³⁷Ar in the d3/2–f7/2 shell model with a quadrupole force

³⁷Ar is modelled as two protons and three neutrons outside an inert ³²S core, in the finite basis of the orbits 0d3/2 and 0f7/2 at ε = 0 and 2.9 MeV. They interact only through the force −0.15 MeV·(r₁r₂/b²)² P₂(cos θ₁₂) between distinct nucleons, for oscillator orbitals of length b. Bound the ground-state energy E, the lowest of 1,362 levels.

After allowing for any numerical error, bounds are rounded outwards (lower ones down, upper ones up). Gaps come from the printed numbers.

Diagonal elements of the interaction V, in MeV:
d3/2–d3/2, J = 0…3: −0.367, −0.073, 0.221, −0.073
d3/2–f7/2, J = 2…5: −0.338, 0.113, 0.292, −0.158 (T = 0) and −0.338, 0.113, 0.292, −0.158 (T = 1)
f7/2–f7/2, J = 0…7: −0.723, −0.585, −0.338, −0.034, 0.241, 0.379, 0.241, −0.338
Between J = 0 pairs in d3/2, f7/2, V ≈ [−0.367, 0; 0, −0.723].

Average over all determinants of protons (d3/2)², neutrons (d3/2)³. Pair counts times means of the unrounded V, isospin 0 then 1, are 3.75·(−0.073) + 6.25·0.122 for d3/2–d3/2. With Σε = 0, this centroid, which E can't exceed, is about 0.49.

H is the sum over 10 pairs of V + (ε₁ + ε₂)/4, whose lowest eigenvalues, with their (J, T), are at least −0.368 (0⁺, 1), −0.074 (1⁺, 0), −0.074 (3⁺, 0) and 0.220 (2⁺, 1). So E ≥ 10·(−0.368) ≥ −3.68. By Sasaki's bound one pair state holds at most (5 − 1)/2 = 2 pairs, so filling the multiplets gives E ≥ 6·(−0.368) + 4·(−0.074) ≥ −2.51.

Minimizing ⟨H⟩ over two-body density matrices that obey necessary conditions gives a lower bound. Coupled to good angular momentum, the matrix has 24 entries, with ⟨T²⟩ ≥ 3/4. D, Q and G require ⟨O†O⟩ ≥ 0 for O = aa, a†a† and a†a, and T1 and T2 require ⟨O†O + OO†⟩ ≥ 0 for a†a†a† and a†a†a, in blocks labelled by the rank, parity and isospin of O. Where a row's optimum clearly violates a block not yet imposed, one is named.
conditions | blocks, largest size | E ≥ | gap | violated eigenvalue | time
D | 16, 2 | −3.68 | 562% | G(1⁺, 0): −1.9 | 10 ms
DQ | 32, 2 | −1.49 | 214% | G(1⁺, 0): −1.5 | 30 ms
DG | 40, 2 | −0.52 | 60% | Q(2⁺, 1): −0.025 | 30 ms
DQG | 56, 2 | −0.37 | 37% | – | 40 ms
+T1 | 89, 7 | −0.37 | 37% | – | 60 ms
+T2 | 128, 20 | −0.37 | 37% | – | 0.2 s
From above, Hartree–Fock (90 ms) gives 0.15 and diagonalization in the better parity sector (684 states, 30 ms) gives −0.14. So −0.37 ≤ E ≤ −0.14 MeV, with the lower bound from the DQG row, whose own certificate isn't printed. Gaps to that upper bound are shares of 0.63 MeV, the trial state's gain below the centroid.

In the trial state, the DQG certificate's squares make up its gap of 0.23 MeV (G 56%, Q 44%). Of its 24 G blocks, these matter most. Listed, from unrounded values, are the lowest eigenvalue at the DQ optimum, the MeV lost if the block is dropped, and its squares' value in the trial state.
block | eigenvalue | loss | value
(1⁺, 0) | −1.50 | 0.092 | 0.04
(3⁺, 0) | −1.50 | 0.092 | 0.09

The orbits' occupations (uncertified), and the number of pairs in the fullest J = 0 isotriplet, with I the total spin:
optimum | d3/2 | f7/2 | pairs | ⟨I²⟩
DQ | 4.00 | 1.00 | 8.00 | −92.3
DQG | 5.00 | <0.001 | 2.50 | 0.0
+T1 | 5.00 | <0.001 | 2.50 | 0.0
+T2 | 5.00 | <0.001 | 2.50 | 0.0
Hartree–Fock | 5.00 | 0 | 1.50 | 6.8
diagonalization | 5.00 | 0 | 2.00 | 3.8
The +T2 optimum is still no state, as an odd number of nucleons has ⟨I²⟩ ≥ 3/4.

The lowest level of each of these spins, with the same H, has these two lower bounds and upper bound:
I | DQG | +T2 | E ≤
1/2 | −0.37 | −0.36 | 0.59
3/2 | −0.34 | −0.30 | −0.14
5/2 | −0.23 | −0.10 | 0.59
7/2 | 0.06 | 0.21 | 0.59
9/2 | 0.44 | 0.62 | 2.18
11/2 | 0.91 | 1.13 | 2.25
13/2 | 1.47 | 1.73 | 3.35
These figures can't order I = 1/2 against I = 3/2. Above the I = 3/2 level, I = 5/2 lies at 0.04 to 0.89, I = 7/2 lies at 0.35 to 0.89 and I = 9/2 lies at 0.76 to 2.48 MeV, and I = 11/2 and 13/2 lie above it too.